Boundary terms in a cluster bound for the Hubbard model on the distorted diamond chain at n = 1/2

Spin-½ electrons move on an infinite one-dimensional lattice with sites A, B and C in each cell. Each cell's bonds, with the far end's cell offset in brackets, are of two types:
  α (strong sides): A–B, C–A(1), with t = 1
  β (weak sides): A–C, B–A(1), with t = 0.8
Coordination numbers are 4 for A, and 2 for B and C.

  H = −Σ_bonds t T_ij + Σ_sites U d_i,

with T_ij = Σ_σ (c†_iσ c_jσ + h.c.), n_i = n_i↑ + n_i↓ and d_i = n_i↑ n_i↓. Here U = 10. There are n = 1/2 electrons per site, or 3/2 per cell, and e is the ground-state energy per site.

Take the cluster A0 B0 C0 A1 B1, with sites numbered 1 to 5 in that order. Sites are named by position, so B1 is site B of cell 1. Which equalities between the means of equivalent operators raise its lower bound on e most, starting from equal weights?

Bounds are rounded outwards (lower ones down, upper ones up). Gaps and percentages come from the printed numbers.

Averaging a ground state over the lattice's symmetries keeps its energy and gives equivalent terms equal means. The equivalent sites are B ~ C. So if a cluster operator h has the same total coefficient, for each type of term, as one cell of H − μ Σ n_i, then 3e − 1.5μ = ⟨h⟩, which is at least the lowest level λ of h over all sectors of particle number and Sᶻ. Each bound has its own best μ, and a cluster's means refer to a mixture of the lowest states of h with the right density. The cluster has the bonds α 12 34 45, β 13 24. Equal weights give
  h = −(2/3)(T_12 + T_34 + T_45) − 0.8(T_13 + T_24) + 5(d_1 + d_4) + (20/3)(d_2 + d_3 + d_5) − μ[0.5(n_1 + n_4) + (2/3)(n_2 + n_3 + n_5)],
and e ≥ −0.8732 at μ ≈ −0.14. The largest sector has 100 states. Some of the means that should agree are (uncertified)
  T_12 0.814, T_34 0.759, T_45 0.683;
  T_13 0.874, T_24 0.825;
  n_1 0.515, n_4 0.554.

Upper bounds come from trial states. Uncorrelated sites, filled at random so as to minimize just the on-site terms, have energy 0. A Hartree–Fock state in a doubled cell (local spins up to 0.24, hardly any net spin) gives e ≤ −0.5694. Matrix-product states of bond dimension 16, 40 and 100 give e ≤ −0.7379, −0.7430 and −0.7440. A gap is the distance from a lower bound to −0.7440, relative to the energy 0.7440 gained over the uncorrelated sites.

If operators F and G are equivalent in the lattice, a multiple of F − G may be added to h, and the best one forces ⟨F⟩ = ⟨G⟩. We write S_i for the spin at i, X_ij = Σ_σ (c†_iσ c_jσ + h.c.) n_i,−σ, Y_ij = Σ_σ (c†_iσ c_jσ + h.c.)(n_i,−σ − n_j,−σ)², S_ij = ½ c†_i σ c_j + h.c. (σ being the Pauli matrices) and R_kij = c†_k↑ c†_k↓ (c_i↓ c_j↑ + c_j↓ c_i↑) + h.c. For the five types of operator whose means disagree most, among simple ones on up to three orbitals, imposing just the most violated relation gives
  T_12 − T_45, with mean 0.131: e ≥ −0.8708;
  Y_34 − Y_45, with mean 0.080: e ≥ −0.8703;
  n_4 T_12 − n_1 T_34, with mean 0.069: e ≥ −0.8717;
  n_4 T_13 − n_1 T_24, with mean 0.070: e ≥ −0.8715;
  S_4·S_5 − S_1·S_2, with mean 0.062: e ≥ −0.8700.
Each step below makes such trials and keeps the best, reoptimizing all coefficients. An arrow is a translation, and ~ another symmetry.
step | F | G | their sites | ⟨F⟩, ⟨G⟩ before | both after | lower bound | its rise as a share of the starting gap
1 | S_4·S_5 | S_1·S_2 | A1 B1 → A0 B0 | −0.043, −0.105 | −0.080 | −0.8700 | 2.5%
2 | n_4 n_5 | n_1 n_2 | A1 B1 → A0 B0 | 0.212, 0.136 | 0.173 | −0.8669 | 2.4%
3 | X_42 | X_13 | A1 B0 ~ A0 C0 | 0.158, 0.113 | 0.137 | −0.8659 | 0.8%
4 | n_3 T_12 | n_2 T_34 | C0 A0 B0 ~ B0 C0 A1 | 0.306, 0.242 | 0.275 | −0.8638 | 1.6%
5 | Y_12 | Y_45 | A0 B0 → A1 B1 | 0.190, 0.151 | 0.173 | −0.8624 | 1.1%
6 | R_124 | R_413 | A0 B0 A1 ~ A1 A0 C0 | 0.081, 0.049 | 0.065 | −0.8607 | 1.3%
7 | X_34 | X_54 | C0 A1 ~ B1 A1 | 0.077, 0.052 | 0.062 | −0.8599 | 0.6%
8 | R_534 | R_345 | B1 C0 A1 ~ C0 A1 B1 | 0.037, 0.017 | 0.029 | −0.8587 | 0.9%
9 | S_3·S_45 | S_5·S_34 | C0 A1 B1 ~ B1 C0 A1 | −0.060, −0.071 | −0.065 | −0.8584 | 0.2%
10 | T_13 | T_24 | A0 C0 ~ B0 A1 | 0.860, 0.839 | 0.849 | −0.8582 | 0.2%
11 | Y_24 | Y_13 | B0 A1 ~ A0 C0 | 0.207, 0.193 | 0.199 | −0.8576 | 0.5%
12 | X_43 | X_45 | A1 C0 ~ A1 B1 | 0.123, 0.113 | 0.118 | −0.8572 | 0.3%

At step 6 the largest mismatch, 0.034 between T_13 and T_24, would have gained 0.0006, against 0.0017 for the one kept. Steps 1, 2, 3, 4, 5, 6, 7, 8, 9, 11 and 12 bring in operators that h did not contain. Rounded to three decimals, the final certificate, at μ = −0.074, adds to h
  0.192(S_4·S_5 − S_1·S_2) + 0.181(n_4 n_5 − n_1 n_2) + 0.259(X_42 − X_13) + 0.248(n_3 T_12 − n_2 T_34) + 0.064(Y_12 − Y_45) + 0.347(R_124 − R_413) + 0.491(X_34 − X_54) + 0.435(R_534 − R_345) + 0.364(S_3·S_45 − S_5·S_34) + 0.169(T_13 − T_24) + 0.289(Y_24 − Y_13) + 0.253(X_43 − X_45).
With 0, 1, 2, … electrons the lowest levels are about 0.00, −1.54, −2.460, −2.460, −2.41, −1.57, 3.34, 8.60, 15.23, 22.43, 30.44. The proved minimum gives e ≥ [−2.4605 − 0.074 × 1.5]/3 ≥ −0.8572.

Optimizing the weights of H's terms imposes 9 relations and gives −0.8598. Whole families, with P_ij = c†_i↑ c†_i↓ c_j↓ c_j↑ + h.c., add to that:
family | more relations | lower bound | share of that gap closed
+ X_ij | 9 | −0.8567 | 2.7%
+ R_kij | 7 | −0.8578 | 1.7%
+ n_k S_i·S_j | 7 | −0.8580 | 1.6%
+ S_k·S_ij | 7 | −0.8587 | 0.9%
+ S_i·S_j | 3 | −0.8587 | 0.9%
+ n_i d_j | 9 | −0.8588 | 0.9%
+ d_k T_ij | 7 | −0.8591 | 0.6%
+ n_i n_j | 3 | −0.8591 | 0.6%
+ Y_ij | 3 | −0.8592 | 0.5%
+ n_k T_ij | 7 | −0.8592 | 0.5%
+ P_ij | 3 | −0.8594 | 0.3%
+ n_k n_i n_j | 2 | −0.8595 | 0.3%
+ the families on up to two orbitals together | 33 | −0.8558 | 3.5%
+ the families on up to three orbitals together | 77 | −0.8546 | 4.5%
The first eight families' largest mismatches at the optimized weights are X_43 0.128 against X_45 0.110; R_534 0.045 against R_345 0.029; n_3 S_4·S_5 −0.013 against n_5 S_3·S_4 −0.030; S_1·S_23 −0.181 against S_4·S_23 −0.192; S_4·S_5 −0.068 against S_3·S_4 −0.096; n_5 d_4 0.002 against n_2 d_1 0.001; d_4 T_13 0.006 against d_1 T_24 0.005; n_3 n_4 0.193 against n_4 n_5 0.183.
The families d_i d_j and d_k S_i·S_j, with ten relations in all, gain next to nothing alone and have no row. The last row took 5 s from a warm start, and the twelve chosen relations reach 86% of its gain over their starting point.

The gap 0.1106 of the best bound splits among the terms of H by the difference of their uncertified means:
term | coefficient per site | mean in the bound | in the best trial state | part of the gap
d_i on A | 10/3 | 0.0169 | 0.0153 | −0.005
d_i on B and C | 20/3 | 0.0045 | 0.0036 | −0.006
T_ij on α bonds | −2/3 | 0.7338 | 0.7276 | 0.004
T_ij on β bonds | −8/15 | 0.8473 | 0.6268 | 0.118

Result: −0.8546 ≤ e ≤ −0.7440, a gap of 15%. The lower bound comes from adding the families on up to three orbitals together, by a separate certificate that is not shown. The best mean-field energy found, −0.5694, is too high by 0.1746 to 0.2852.